⁹⁰Zr in the f5/2–p3/2–p1/2–g9/2 shell model with a Gaussian force

⁹⁰Zr is modelled as twelve protons outside an inert ⁷⁸Ni core, in the finite basis of the orbits 0f5/2, 1p3/2, 1p1/2 and 0g9/2 at ε = 0, 1.1, 2.5 and 4 MeV. They interact only through the force v exp(−r₁₂²/(0.6 b)²), for oscillator orbitals of length b, with v = −48 MeV in spin singlets and −12 MeV in triplets. Bound the ground-state energy E, the lowest of 47,722 levels.

Bounds are rounded outwards (lower ones down, upper ones up). Gaps come from the printed numbers, and each set of other percentages is rounded to sum to 100%, counting any unlisted rest.

Some diagonal elements of the interaction V, in MeV:
p3/2–p3/2, J = 0, 2: −1.07, −0.33
p3/2–p1/2, J = 1, 2: −0.08, −0.58
p3/2–g9/2, J = 3…6: −0.51, −0.05, −0.19, −0.05
p1/2–p1/2, J = 0: −0.58
p1/2–g9/2, J = 4, 5: −0.06, −0.28
g9/2–g9/2, J = 0, 2, 4, 6, 8: −1.32, −0.46, −0.24, −0.17, −0.12
Between J = 0 pairs in f5/2, p3/2, p1/2, g9/2, V ≈ [−1.16, −0.44, −0.33, −0.96; −0.44, −1.07, −0.70, −0.58; −0.33, −0.70, −0.58, −0.39; −0.96, −0.58, −0.39, −1.32].

Average over all determinants of (f5/2)⁶ (p3/2)⁴ (p1/2)². Pair counts times means of the unrounded V are 15·(−0.2880) for f5/2–f5/2, 24·(−0.2087) for f5/2–p3/2, 12·(−0.1927) for f5/2–p1/2, 6·(−0.4538) for p3/2–p3/2, 8·(−0.3926) for p3/2–p1/2 and 1·(−0.5761) for p1/2–p1/2. With Σε = 9.4, this centroid gives E ≤ −8.68.

H is the sum over 66 pairs of V + (ε₁ + ε₂)/11, whose lowest eigenvalues are at least −2.503 (J = 0⁺), −0.924 (J = 2⁺), −0.716 (J = 0⁺), −0.428 (J = 4⁺) and −0.324 (J = 7⁻). So E ≥ 66·(−2.503) ≥ −165.20. By Yang's bound one pair state holds at most 12·12/(2·22) = 36/11 pairs, so filling the multiplets gives E ≥ (36/11)·(−2.503) + (180/11)·(−0.924) + (36/11)·(−0.716) + (324/11)·(−0.428) + (150/11)·(−0.324) ≥ −42.68.

Minimizing ⟨H⟩ over two-body density matrices that obey necessary conditions gives a lower bound. Coupled to good angular momentum, the matrix has 65 entries. D, Q and G require ⟨O†O⟩ ≥ 0 for O = aa, a†a† and a†a, and T1 and T2 require ⟨O†O + OO†⟩ ≥ 0 for a†a†a† and a†a†a, in blocks labelled by the rank and parity of O. Where a row's optimum clearly violates a block not yet imposed, one is named.
conditions | blocks, largest size | E ≥ | gap | violated eigenvalue | time
D | 13, 6 | −165.149 | 5513% | G(1⁺): −7.6 | 30 ms
DQ | 26, 6 | −106.048 | 3425% | G(1⁺): −4.0 | 50 ms
DG | 29, 9 | −9.473 | 12% | Q(0⁺): −0.038 | 80 ms
DQG | 42, 9 | −9.378 | 8.7% | T2(5/2⁺): −0.030 | 0.1 s
+T1 | 63, 16 | −9.281 | 5.3% | T2(11/2⁺): −0.0078 | 0.2 s
+T2 | 88, 50 | −9.166 | 1.2% | – | 1 s
From above, Hartree–Fock (0.1 s) gives −8.682, seniority 0 (23 states, 20 ms) gives −8.990 and diagonalization in the better parity sector (23,884 states, 1 s) gives −9.131. So −9.166 ≤ E ≤ −9.131 MeV, with the lower bound from the +T2 row, whose own certificate isn't printed. Gaps to that upper bound are shares of 2.83 MeV, the depth of V's lowest eigenvalue.

In the trial state, the DQG certificate's squares make up its gap of 0.247 MeV (G 53%, Q 47%). Of its 16 G blocks, these matter most. Listed, from unrounded values, are the lowest eigenvalue at the DQ optimum, the MeV lost if the block is dropped, its squares' value in the trial state, and the main transitions in its leading square.
block | eigenvalue | loss | value | transitions
(1⁺) | −4.00 | 0.53 | 0.02 | 41% f5/2→f5/2, 22% p3/2→f5/2, 14% f5/2→p3/2
(2⁻) | −3.34 | 0.13 | 0.01 | 98% g9/2→f5/2
(3⁺) | −4.00 | 0.11 | 0.02 | 40% f5/2→f5/2, 28% p1/2→f5/2, 12% f5/2→p1/2
(3⁻) | −3.89 | 0.089 | 0.02 | 51% g9/2→f5/2, 47% g9/2→p3/2
(4⁻) | −4.00 | 0.033 | 0.01 | 39% g9/2→p1/2, 35% g9/2→f5/2, 24% g9/2→p3/2
(5⁻) | −4.00 | 0.026 | 0.01 | 66% g9/2→f5/2, 24% g9/2→p1/2, 8% g9/2→p3/2
(2⁺) | −3.89 | 0.021 | 0.02 | 27% p3/2→f5/2, 22% p1/2→p3/2, 21% p1/2→f5/2

The orbits' occupations (uncertified), and the number of pairs in the fullest J = 0 state, with I the total spin:
optimum | f5/2 | p3/2 | p1/2 | g9/2 | pairs | ⟨I²⟩
DQ | 3.90 | 2.10 | 1.00 | 5.00 | 45.07 | −1200.2
DQG | 5.91 | 3.92 | 1.95 | 0.22 | 1.08 | 0.0
+T1 | 5.92 | 3.93 | 1.93 | 0.22 | 1.12 | 0.0
+T2 | 5.93 | 3.95 | 1.94 | 0.18 | 1.09 | 0.2
Hartree–Fock | 6.00 | 4.00 | 2.00 | 0 | 1.00 | 0
seniority 0 | 5.95 | 3.96 | 1.94 | 0.15 | 1.12 | 0
diagonalization | 5.94 | 3.95 | 1.95 | 0.16 | 1.09 | 0

The lowest level of each of these spins, with the same H, has these two lower bounds and upper bound:
I | DQG | +T2 | E ≤
0 | −9.38 | −9.14 | −9.13
2 | −9.25 | −9.00 | −5.26
4 | −8.82 | −8.46 | −6.53
6 | −8.12 | −7.58 | −5.00
8 | −7.13 | −6.36 | −4.84
10 | −5.86 | −4.80 | −3.03
Above the I = 0 level, I = 4 lies at 0.67 to 2.61, I = 2 lies at 0.13 to 3.88 and I = 6 lies at 1.55 to 4.14 MeV, and I = 8 and 10 lie above it too.